An expectation value from energy bounds for a well with an algebraic tail in four dimensions

(a) A particle in four dimensions has H = −∇² + V with V = −12/(1 + r²)² (ħ²/2m = 1). E₀ is its lowest energy. Enclose ⟨1/(r² + 1)⟩₀, the average in the eigenstate of energy E₀.
(b) As in (a), with V = −60/(1 + r²)².

Bounds are rounded outwards (lower ones down, upper ones up). Gaps and percentages come from the rounded numbers as printed.

(a) The ground state has no node, so work among radial states. Here ∇²ψ = ψ″ + 3ψ′/r, with weight r³. Put y = 1/(1 + r²) ∈ (0, 1], so that y′ = −2ry², r² = 1/y − 1 and V = −12y².

If H + λO ≥ e, then E₀ + λ⟨O⟩₀ ≥ e. With an upper bound on E₀, each sign of λ bounds ⟨O⟩₀ from one side. Here O = y. Take ψ = (1 − y/3)φ with φ = y^(11/6), so that ψ′/φ = r(17y²/9 − 11y/3). Averaging over the normalized φ², ⟨yⁿ⁺¹⟩/⟨yⁿ⟩ = (3n + 5)/(3n + 11), so ⟨y⟩ = 5/11, ⟨y²⟩ = 20/77, ⟨y³⟩ = 20/119 and ⟨y⁴⟩ = 2/17. Then
  norm = ⟨1 − 2y/3 + y²/9⟩ = 1 − 10/33 + 20/693 = 503/693
  kinetic = ⟨121y/9 − 737y²/27 + 1411y³/81 − 289y⁴/81⟩ = 55/9 − 1340/189 + 1660/567 − 34/81 = 289/189
  potential = ⟨−12y² + 8y³ − 4y⁴/3⟩ = −240/77 + 160/119 − 8/51 = −7576/3927
and E₀ ≤ (289/189 − 7576/3927)/(503/693) < −0.551. That decimal is used below.

For real W(r), integrating ‖ψ′ + Wψ‖² by parts gives H = A†A + U, with A = d/dr + W and U = V + div W − W², where div W = W′ + 3W/r. As A†A ≥ 0, H ≥ inf U, and a number lies under U if the difference can be written with no negative term.

With λ = 1, V becomes y − 12y². For W = r(14y/5 − y²/10),
  div W = 28y/5 + 28y²/5 − 2y³/5 and W² = 196y/25 − 42y²/5 + 57y³/100 − y⁴/100
  U = −31y/25 + 2y² − 97y³/100 + y⁴/100
  U + 1/4 = 1/4 − 31y/25 + 2y² − 97y³/100 + y⁴/100 = (y − 1/2)²[(1 − y)(19/20 − y/100) + 1/20] + 3y²/80 ≥ 0
so H + O ≥ −1/4 = −0.25. Hence ⟨O⟩₀ ≥ (−1/4 + 0.551) = 301/1000 = 0.301.

With λ = −2, V becomes −2y − 12y². For W = r(9y/2 − 17y²/6 + 5y³/3),
  div W = 9y + 9y² − 44y³/3 + 10y⁴ and W² = 81y/4 − 183y²/4 + 1747y³/36 − 1169y⁴/36 + 110y⁵/9 − 25y⁶/9
  U = −53y/4 + 171y²/4 − 2275y³/36 + 1529y⁴/36 − 110y⁵/9 + 25y⁶/9
  U + 1043/675 = (y − 7/10)²[(y − 7/20)²[(25/9)(y − 23/20)² + 503/24] + 4913/134400 + 49y/360] + (47/210)(y − 7/15)² ≥ 0
so H − 2O ≥ −1043/675 > −1.546. Hence ⟨O⟩₀ ≤ (−1043/675 + 0.551)/(−2) = 26843/54000 < 0.498.

So 0.301 ≤ ⟨1/(r² + 1)⟩₀ ≤ 0.498, a gap of 92% of the observable's standard deviation (0.215). Numerically (uncertified) ⟨1/(r² + 1)⟩₀ ≈ 0.4130. On the same scale the lower bound misses it by 52%, and the upper by 40%.

(b) Put y = 1/(1 + r²) ∈ (0, 1], so that y′ = −2ry², r² = 1/y − 1 and V = −60y².

Take ψ = (1 − 3y/5)φ with φ = y^(11/2), so that ψ′/φ = r(39y²/5 − 11y). Averaging over the normalized φ², ⟨yⁿ⁺¹⟩/⟨yⁿ⟩ = (n + 9)/(n + 11), so ⟨y⟩ = 9/11, ⟨y²⟩ = 15/22, ⟨y³⟩ = 15/26 and ⟨y⁴⟩ = 45/91. Then
  norm = ⟨1 − 6y/5 + 9y²/25⟩ = 1 − 54/55 + 27/110 = 29/110
  kinetic = ⟨121y − 1463y²/5 + 5811y³/25 − 1521y⁴/25⟩ = 99 − 399/2 + 1341/10 − 1053/35 = 123/35
  potential = ⟨−60y² + 72y³ − 108y⁴/5⟩ = −450/11 + 540/13 − 972/91 = −774/77
and E₀ ≤ (123/35 − 774/77)/(29/110) = −5034/203 < −24.798. That decimal is used below.

With λ = 13, V becomes 13y − 60y². For W = r(19y/2 − 29y²/20),
  div W = 19y + 19y² − 29y³/5 and W² = 361y/4 − 589y²/5 + 11861y³/400 − 841y⁴/400
  U = −233y/4 + 384y²/5 − 14181y³/400 + 841y⁴/400
  U + 74/5 = (1 − y)[(y − 2/3)²(10001/1650 − 841y/400) + (13467/550)(y − 424/603)²] ≥ 0
so H + 13O ≥ −74/5 = −14.8. Hence ⟨O⟩₀ ≥ (−74/5 + 24.798)/13 = 4999/6500 > 0.769.

With λ = −13, V becomes −13y − 60y². For W = r(12y − 31y²/12),
  div W = 24y + 24y² − 31y³/3 and W² = 144y − 206y² + 9889y³/144 − 961y⁴/144
  U = −133y + 170y² − 11377y³/144 + 961y⁴/144
  U + 283/8 = (y − 3/4)²[(1 − y)(5983/96 − 961y/144) + 329/768] + (317/4096 − y/16) ≥ 0
so H − 13O ≥ −283/8 = −35.375. Hence ⟨O⟩₀ ≤ (−283/8 + 24.798)/(−13) = 10577/13000 < 0.814.

So 0.769 ≤ ⟨1/(r² + 1)⟩₀ ≤ 0.814, a gap of 37% of the observable's standard deviation (0.121). Numerically (uncertified) ⟨1/(r² + 1)⟩₀ ≈ 0.7895. On the same scale the lower bound misses it by 17%, and the upper by 20%.